The anatomy of a DQG certificate for singlet BeZn, (4e, 8o)

The bond length is set to 2.81 Å. H is the Coulomb Hamiltonian of 4 electrons in the 8 natural orbitals of a ¹A₁ CASSCF/def2-SVP solution, with 15 inner orbitals (8 a₁, 1 a₂, 3 b₁, 3 b₂) kept full. This finite model is defined by its integrals in double precision, and its lower bounds say nothing about the continuum.

Orbitals (C2v labels; main atomic weights):
1 (a₁): σ; Zn 4s 84%, Be 2s 12%
2 (a₁): σ*; Be 2s 85%, Zn 4s 12%
3 (a₁): σ; Be 2p 63%, Zn 4p 34%
4 (b₁), 5 (b₂): Be 2pπ
6 (b₁), 7 (b₂): Zn 4pπ
8 (a₁): σ*; Zn 4p 61%, Be 2p 33%

The determinant Φ with occupations |22000000⟩ lies at −1792.1042 hartree. E is H's lowest singlet eigenvalue, in millihartree (mEh) from there, and −E will be called the correlation energy. Which spin and symmetry blocks of the D, Q and G conditions carry the lower bound, and which squares hold its slack?

Energy bounds are rounded outwards (lower ones down, upper ones up). The gaps and percentages that follow come from the printed numbers, except the channels' shares in Φ and Ψ, which are rounded to add up to 100%.

⟨H⟩ is linear in the one- and two-electron density matrices (the moments), so its minimum under conditions that every state obeys is a lower bound, here certified in interval arithmetic. The minimizing moments are called the optimum. With annihilators a, occupations n = a†a and their total N, ⟨B†B⟩ ≥ 0 for any linear combination B of monomials aa (D), a†a† (Q) or a†a (G). For aaa (T1) or a†aa (T2), the three-electron terms cancel in ⟨B†B + BB†⟩ ≥ 0. T2′ is ⟨B†B + CC†⟩ ≥ 0, where C is of type a†aa and B adds single annihilators to it. The moments are spin-invariant, and obey the sum rules ⟨X(N − 4)⟩ = ⟨XS_z⟩ = 0 for X = 1 or a†a. So the 4 electrons form 3 singlet and 3 triplet pairs, and the 12 holes 21 and 45. The singlet operators are P(p,q) = (a_p↑a_q↓ + a_q↑a_p↓)/√2, P(p,p) = a_p↑a_p↓ and C(p,q) = (a†_p↑a_q↑ + a†_p↓a_q↓)/√2, and the triplets are represented by R(p,q) = a_p↑a_q↑ and M(p,q) = a†_p↑a_q↓. Each condition thus splits into a singlet and a triplet channel, which are matrices with a row for each operator.

Full CI (104 ¹A₁ functions) gives a state Ψ with the leading weights |22000000⟩ 0.845, |20200000⟩ 0.033, |20020000⟩ 0.027, |20002000⟩ 0.027, |11100001⟩ 0.0092, |02000200⟩ 0.0078 and occupations 1.902, 1.779, 0.095, 0.071, 0.071, 0.031, 0.031, 0.019. Ψ proves E ≤ −74.0411 and is numerically exact, so a lower bound's gap to that is its own slack. DQG gives E ≥ −77.56 in 0.09 s, a gap of 3.5189 mEh, or 4.8% of the correlation energy.

The multipliers found write H − L = Σ w B†B, with L the bound and w ≥ 0 in mEh, up to the sum rules and the spin average. So in Φ the squares add up to −L = 77.56 mEh. These are the largest, with the leading terms of each normalized B (all such details are uncertified).
block | terms of B that annihilate Φ | its other terms | w | ⟨B†B⟩ in Φ | product
D singlet A₁ | 0.52 P(8,8) + 0.47 P(6,6) + 0.47 P(7,7) + … | 0.19 P(1,1) + 0.14 P(2,2) + 0.07 P(1,2) | 230 | 0.058 | 13.3
D singlet A₁ | 0.38 P(3,3) − 0.35 P(6,6) − 0.35 P(7,7) + … | 0.20 P(2,2) − 0.11 P(1,2) − 0.03 P(1,1) | 176 | 0.053 | 9.33
G singlet B₁ | 0.83 C(1,6) + 0.35 C(2,6) − 0.28 C(1,4) + … | 0.11 C(6,1) + 0.08 C(4,2) − 0.07 C(4,1) + 0.06 C(6,2) | 281 | 0.026 | 7.31
G singlet B₂ | 0.83 C(1,7) + 0.35 C(2,7) + 0.28 C(1,5) + … | 0.11 C(7,1) − 0.08 C(5,2) + 0.07 C(5,1) + 0.06 C(7,2) | 281 | 0.026 | 7.31
That is 48% of the sum.

In Ψ they add up to the gap, and the bound would be exact if every B annihilated Ψ. These are the largest there.
block | terms of B that annihilate Φ | its other terms | w | ⟨B†B⟩ in Ψ | product
G singlet A₁ | 0.60 C(1,3) + 0.52 C(2,8) − 0.43 C(2,3) + … | 0.11 C(3,1) − 0.10 C(2,2) + 0.10 C(1,1) − 0.10 C(3,2) + 0.08 C(8,2) + … | 243 | 0.0021 | 0.510
G singlet A₁ | 0.54 C(3,8) − 0.32 C(2,3) − 0.26 C(4,4) + … | 0.22 C(1,1) − 0.22 C(2,2) − 0.07 C(3,2) − 0.04 C(3,1) + … | 689 | 0.00066 | 0.455
Q singlet A₁ | 0.90 P†(1,1) + 0.30 P†(1,2) − 0.17 P†(2,3) + … | 0.12 P†(3,3) + 0.10 P†(6,6) + 0.10 P†(7,7) + 0.06 P†(3,8) − 0.05 P†(4,6) + … | 54.4 | 0.0054 | 0.294
D singlet A₁ | 0.52 P(8,8) + 0.47 P(6,6) + 0.47 P(7,7) + … | 0.19 P(1,1) + 0.14 P(2,2) + 0.07 P(1,2) | 230 | 0.00075 | 0.173
That is 41% of the sum.

Each channel's share of those two sums, over all its squares before rounding, and the bound without it:
channel | rows | in Φ | in Ψ | E ≥ without it | factor on the gap
D singlet | 36 | 35% | 19% | −105.0 | ×8.80
D triplet | 28 | < 1% | 14% | −79.34 | ×1.51
Q singlet | 36 | 3% | 8% | −77.87 | ×1.09
Q triplet | 28 | < 1% | < 1% | −77.56 | ×1.00
G singlet | 64 | 49% | 46% | −122.3 | ×13.7
G triplet | 64 | 13% | 13% | −79.56 | ×1.57

Without the G singlet, the optimum violates G, for example on orbitals 1 [σ], 2 [σ*], 4 [Be 2pπ] and 6 [Zn 4pπ]. Take B₁ = a†₄↑a₂↑, B₂ = a†₂↓a₄↓ and B₃ = a†₁↑a₆↑.
rounded mean of | Ψ | optimum
B₁†B₁ = n₂↑(1−n₄↑) = n₂↑ − n₂↑n₄↑ | 0.885 | 0.808
B₂†B₂ = (1−n₂↓)n₄↓ = n₄↓ − n₂↓n₄↓ | 0.031 | 0.053
B₃†B₃ = (1−n₁↑)n₆↑ = n₆↑ − n₁↑n₆↑ | 0.012 | 0.038
B₁†B₂ = a†₂↑a₄↑a†₂↓a₄↓ = a†₂↑a†₂↓a₄↓a₄↑ | −0.157 | −0.138
B₁†B₃ = a†₂↑a₄↑a†₁↑a₆↑ = −a†₁↑a†₂↑a₆↑a₄↑ | −0.012 | −0.157
B₂†B₃ = a†₄↓a₂↓a†₁↑a₆↑ = −a†₁↑a†₄↓a₆↑a₂↓ | 0.003 | −0.002
For B = B₁ + 2B₂ + 3B₃, the last column gives ⟨B†B⟩ = 0.808 + 4×0.053 + 9×0.038 − 4×0.138 − 6×0.157 − 12×0.002 = −0.156, against 0.453 in Ψ.

Without the D singlet, the optimum violates D, for example on orbitals 2 [σ*] and 4 [Be 2pπ]. Take B₁ = a₂↓a₂↑ and B₂ = a₄↓a₄↑.
rounded mean of | Ψ | optimum
B₁†B₁ = n₂↑n₂↓ | 0.875 | 0.821
B₂†B₂ = n₄↑n₄↓ | 0.033 | −0.002
B₁†B₂ = a†₂↑a†₂↓a₄↓a₄↑ | −0.157 | −0.173
The last column's −0.002 for B₂ is already impossible, and the cross term makes it worse. For B = B₁ + 3B₂, ⟨B†B⟩ = 0.821 − 9×0.002 − 6×0.173 = −0.235, against 0.230 in Ψ.

Without the G triplet, the optimum violates G, for example on orbital 3 [σ]. For B = a†₃↑a₃↓, B†B = (1−n₃↑)n₃↓ = n₃↓ − n₃↑n₃↓ has the mean 0.007 in Ψ, but −0.004 in that optimum.

Without the D triplet, the optimum violates D, for example on orbitals 4, 5 [Be 2pπ] and 6, 7 [Zn 4pπ]. Take B₁ = a₇↑a₆↑ and B₂ = a₅↑a₄↑.
rounded mean of | Ψ | optimum
B₁†B₁ = n₆↑n₇↑ | 0.000 | 0.000
B₂†B₂ = n₄↑n₅↑ | 0.000 | −0.001
B₁†B₂ = a†₆↑a†₇↑a₅↑a₄↑ | 0.000 | 0.005
The last column's −0.001 for B₂ is already impossible, and the cross term makes it worse. For B = B₁ − B₂, ⟨B†B⟩ = 0.000 − 0.001 − 2×0.005 = −0.011, against 0.000 in Ψ.

Dropping a single symmetry block of G gives these lower bounds, and factors on the gap.
symmetry | rows | singlet | triplet
A₁ | 24 | −105.3 (×8.88) | −78.96 (×1.40)
A₂ | 8 | −77.60 (×1.01) | −77.57 (×1.00)
B₁ | 16 | −89.46 (×4.38) | −77.74 (×1.05)
B₂ | 16 | −89.46 (×4.38) | −77.74 (×1.05)

Adding three-index channels to DQG, one at a time:
added | rows | E ≥ | gap closed | seconds
T1 doublet | 168 | −77.02 | 15% | 0.2
T1 quartet | 56 | −77.56 | 0% | 0.1
T2′ doublet | 520 | −74.1476 | 97% | 1
T2′ quartet | 224 | −75.500 | 59% | 0.2
all four | 968 | −74.1384 | 97% | 1.3